Ground-state phase diagram of the Ising model on the square bilayer

The infinite square bilayer consists of the integer points (x, y, z) with z = 0 or 1, with metric R² = x² + y² + z². Each site has a spin σ = ±1, and H = Σ J σᵢσⱼ, counting each pair once, with couplings labelled by symmetry class.

class | R² | example | pairs per site
1 | 1 | (0,0,0) to (1,0,0), Δz = 0 | 2
1′ | 1 | (0,0,0) to (0,0,1), Δz = ±1 | 1/2
3 | 3 | (0,0,0) to (1,1,1) | 2
4 | 4 | (0,0,0) to (2,0,0) | 2

Bound the ground-state energy per site, E₀, for all real J₁, J₁′, J₃ and J₄.

With spatial averages C = ⟨σᵢσⱼ⟩, the energy per site is E = 2J₁C₁ + (1/2)J₁′C₁′ + 2J₃C₃ + 2J₄C₄. An inequality that holds in every state of a small cluster can be averaged over all the cluster's symmetry images. That makes it a linear constraint on these moments in any configuration, periodic or not. Below, a, b, c, … are the values on a cluster's sites, in order, and brackets give the classes of their pairs.

On the straight row a (0,0,0), b (1,0,0), c (2,0,0) [ab, bc in class 1; ac in 4], ⟨(a−b+c)²⟩ = 3 − 4C₁ + 2C₄ ≥ 1, as the sum is odd, so L₁ = 1 − 2C₁ + C₄ ≥ 0.
On the triangle a (0,0,0), b (2,0,0), c (1,1,1) [ac, bc in 3; ab in 4], (a+b−c)² ≥ 1 gives L₂ = 1 − 2C₃ + C₄ ≥ 0.
On the sites of L₂, (a+b+c)² ≥ 1 gives L₃ = 1 + 2C₃ + C₄ ≥ 0.
On the sites of L₁, (a+b+c)² ≥ 1 gives L₄ = 1 + 2C₁ + C₄ ≥ 0.
On the tetrahedron a (1,1,0), b (1,0,0), c (0,0,0), d (0,0,1) [ab, bc in 1; cd in 1′; da in 3], one of a = b, b = c, c = d, d ≠ a must fail. Their failure rates obey 2(1 − C₁)/2 + (1 − C₁′)/2 + (1 + C₃)/2 ≥ 1, or L₅ = 2 − 2C₁ − C₁′ + C₃ ≥ 0.
On the tetrahedron a (0,0,0), b (1,0,0), c (1,1,0), d (0,0,1) [ab, bc in 1; da in 1′; cd in 3], one of a = b, b = c, c = d, d ≠ a must fail. Their failure rates obey 2(1 − C₁)/2 + (1 − C₃)/2 + (1 + C₁′)/2 ≥ 1, or L₆ = 2 − 2C₁ + C₁′ − C₃ ≥ 0.
On the tetrahedron a (0,0,0), b (0,0,1), c (1,1,0), d (1,0,0) [cd, da in 1; ab in 1′; bc in 3], one of a = b, b ≠ c, c ≠ d, d ≠ a must fail. Their failure rates obey (1 − C₁′)/2 + (1 + C₃)/2 + 2(1 + C₁)/2 ≥ 1, or L₇ = 2 + 2C₁ − C₁′ + C₃ ≥ 0.
On the tetrahedron a (1,1,0), b (0,0,1), c (0,0,0), d (1,0,0) [cd, da in 1; bc in 1′; ab in 3], one of a = b, b ≠ c, c ≠ d, d ≠ a must fail. Their failure rates obey (1 − C₃)/2 + (1 + C₁′)/2 + 2(1 + C₁)/2 ≥ 1, or L₈ = 2 + 2C₁ + C₁′ − C₃ ≥ 0.
On a (−1,0,0), b (0,0,0), c (1,0,0), d (0,−1,1), e (0,0,1), f (0,1,1), add these lines, whose means follow the arrows:
  −(ab + bc + de + ef) → −4C₁
  −2be → −2C₁′
  ad + af + cd + cf → 4C₃
  ac + df → 2C₄
Over 2⁶ states the least sum is −4, so L₉ = 2 − 2C₁ − C₁′ + 2C₃ + C₄ ≥ 0.
On the sites of L₉, add:
  −(ab + bc + de + ef) → −4C₁
  2be → 2C₁′
  −(ad + af + cd + cf) → −4C₃
  ac + df → 2C₄
Over 2⁶ states the least sum is −4, so L₁₀ = 2 − 2C₁ + C₁′ − 2C₃ + C₄ ≥ 0.
On the sites of L₉, add:
  ab + bc + de + ef → 4C₁
  −2be → −2C₁′
  ad + af + cd + cf → 4C₃
  ac + df → 2C₄
Over 2⁶ states the least sum is −4, so L₁₁ = 2 + 2C₁ − C₁′ + 2C₃ + C₄ ≥ 0.
On the sites of L₉, add:
  ab + bc + de + ef → 4C₁
  2be → 2C₁′
  −(ad + af + cd + cf) → −4C₃
  ac + df → 2C₄
Over 2⁶ states the least sum is −4, so L₁₂ = 2 + 2C₁ + C₁′ − 2C₃ + C₄ ≥ 0.

These, with the obvious 1 + C₁′ ≥ 0, 1 − C₁′ ≥ 0 and 1 − C₄ ≥ 0, enclose a polytope with 12 vertices. As E is linear, its least value at a vertex bounds E₀ from below.

vertex | k with Lₖ = 0 | C₁ | C₁′ | C₃ | C₄ | E
I | 1, 2, 5, 6, 10 | 1 | 1 | 1 | 1 | (4J₁ + J₁′ + 4J₃ + 4J₄)/2
II | 1, 3, 5, 6, 9 | 1 | −1 | −1 | 1 | (4J₁ − J₁′ − 4J₃ + 4J₄)/2
III | 3, 5, 7, 9, 11 | 0 | 1 | −1 | 1 | (J₁′ − 4J₃ + 4J₄)/2
IV | 2, 6, 8, 10, 12 | 0 | −1 | 1 | 1 | (4J₃ + 4J₄ − J₁′)/2
V | 2, 4, 7, 8, 12 | −1 | 1 | 1 | 1 | (J₁′ + 4J₃ + 4J₄ − 4J₁)/2
VI | 3, 4, 7, 8, 11 | −1 | −1 | −1 | 1 | (4J₄ − 4J₁ − J₁′ − 4J₃)/2
VII | 1, 5, 9 | 1/2 | 1 | 0 | 0 | (2J₁ + J₁′)/2
VIII | 1, 6, 10 | 1/2 | −1 | 0 | 0 | (2J₁ − J₁′)/2
IX | 1, 2, 3, 4, 9, 11 | 0 | 1 | 0 | −1 | (J₁′ − 4J₄)/2
X | 1, 2, 3, 4, 10, 12 | 0 | −1 | 0 | −1 | (−J₁′ − 4J₄)/2
XI | 4, 7, 11 | −1/2 | 1 | 0 | 0 | (J₁′ − 2J₁)/2
XII | 4, 8, 12 | −1/2 | −1 | 0 | 0 | (−2J₁ − J₁′)/2

Periodic structures realize these:
I: σ = +1 everywhere.
II: σ = −1 only where z ≡ 0 mod 2 (2-site cell).
III: σ = −1 only where y ≡ 0 mod 2 (4-site cell).
IV: σ = −1 only where y + z ≡ 0 mod 2 (4-site cell).
V: σ = −1 only where x + y ≡ 0 mod 2 (4-site cell).
VI: σ = −1 only where x + y + z ≡ 0 mod 2 (4-site cell).
VII: σ = −1 only where y ≡ 0, 1 mod 4 (8-site cell).
VIII: σ = −1 only where y + 2z ≡ 0, 1 mod 4 (8-site cell).
IX: σ = −1 only where x − y ≡ 0, 1 mod 4 (8-site cell).
X: σ = −1 only where x − y + 2z ≡ 0, 1 mod 4 (8-site cell).
XI: σ = −1 only where 2x + y ≡ 0, 1 mod 4 (8-site cell).
XII: σ = −1 only where 2x + y + 2z ≡ 0, 1 mod 4 (8-site cell).

As all 12 are realized, the bound is always exact. A realized vertex is a ground state wherever no adjacent vertex (in brackets) is lower, for example:
X: 2J₁ + J₁′ + 2J₃ + 4J₄ ≥ 0 (I), J₁ + 2J₄ ≥ J₃ (II), J₃ + 2J₄ ≥ 0 (IV), J₁′ + 2J₃ + 4J₄ ≥ 2J₁ (V), 2J₄ ≥ J₁ + J₃ (VI), J₁ + 2J₄ ≥ 0 (VIII), J₁′ ≥ 0 (IX), 2J₄ ≥ J₁ (XII).
XI: J₁ + 2J₄ ≥ 2J₃ (III), 2J₃ + 2J₄ ≥ J₁ (V), 2J₄ ≥ J₁ + J₁′ + 2J₃ (VI), J₁ ≥ 2J₄ (IX).
XII: J₁ + 2J₃ + 2J₄ ≥ 0 (IV), J₁′ + 2J₃ + 2J₄ ≥ J₁ (V), 2J₄ ≥ J₁ + 2J₃ (VI), J₁ ≥ 2J₄ (X).

The last table starts from the box in which each moment has its own range, and admits the Lₖ by cluster size. It counts the region's vertices and those that a structure realizes. The searches whose results were kept took 0.6 s.

inequalities | vertices | realized | relative volume
none | 16 | 4 | 3.69
up to 3 sites | 10 | 6 | 1.23
up to 4 sites | 12 | 8 | 1.03
up to 6 sites | 12 | 12 | 1.00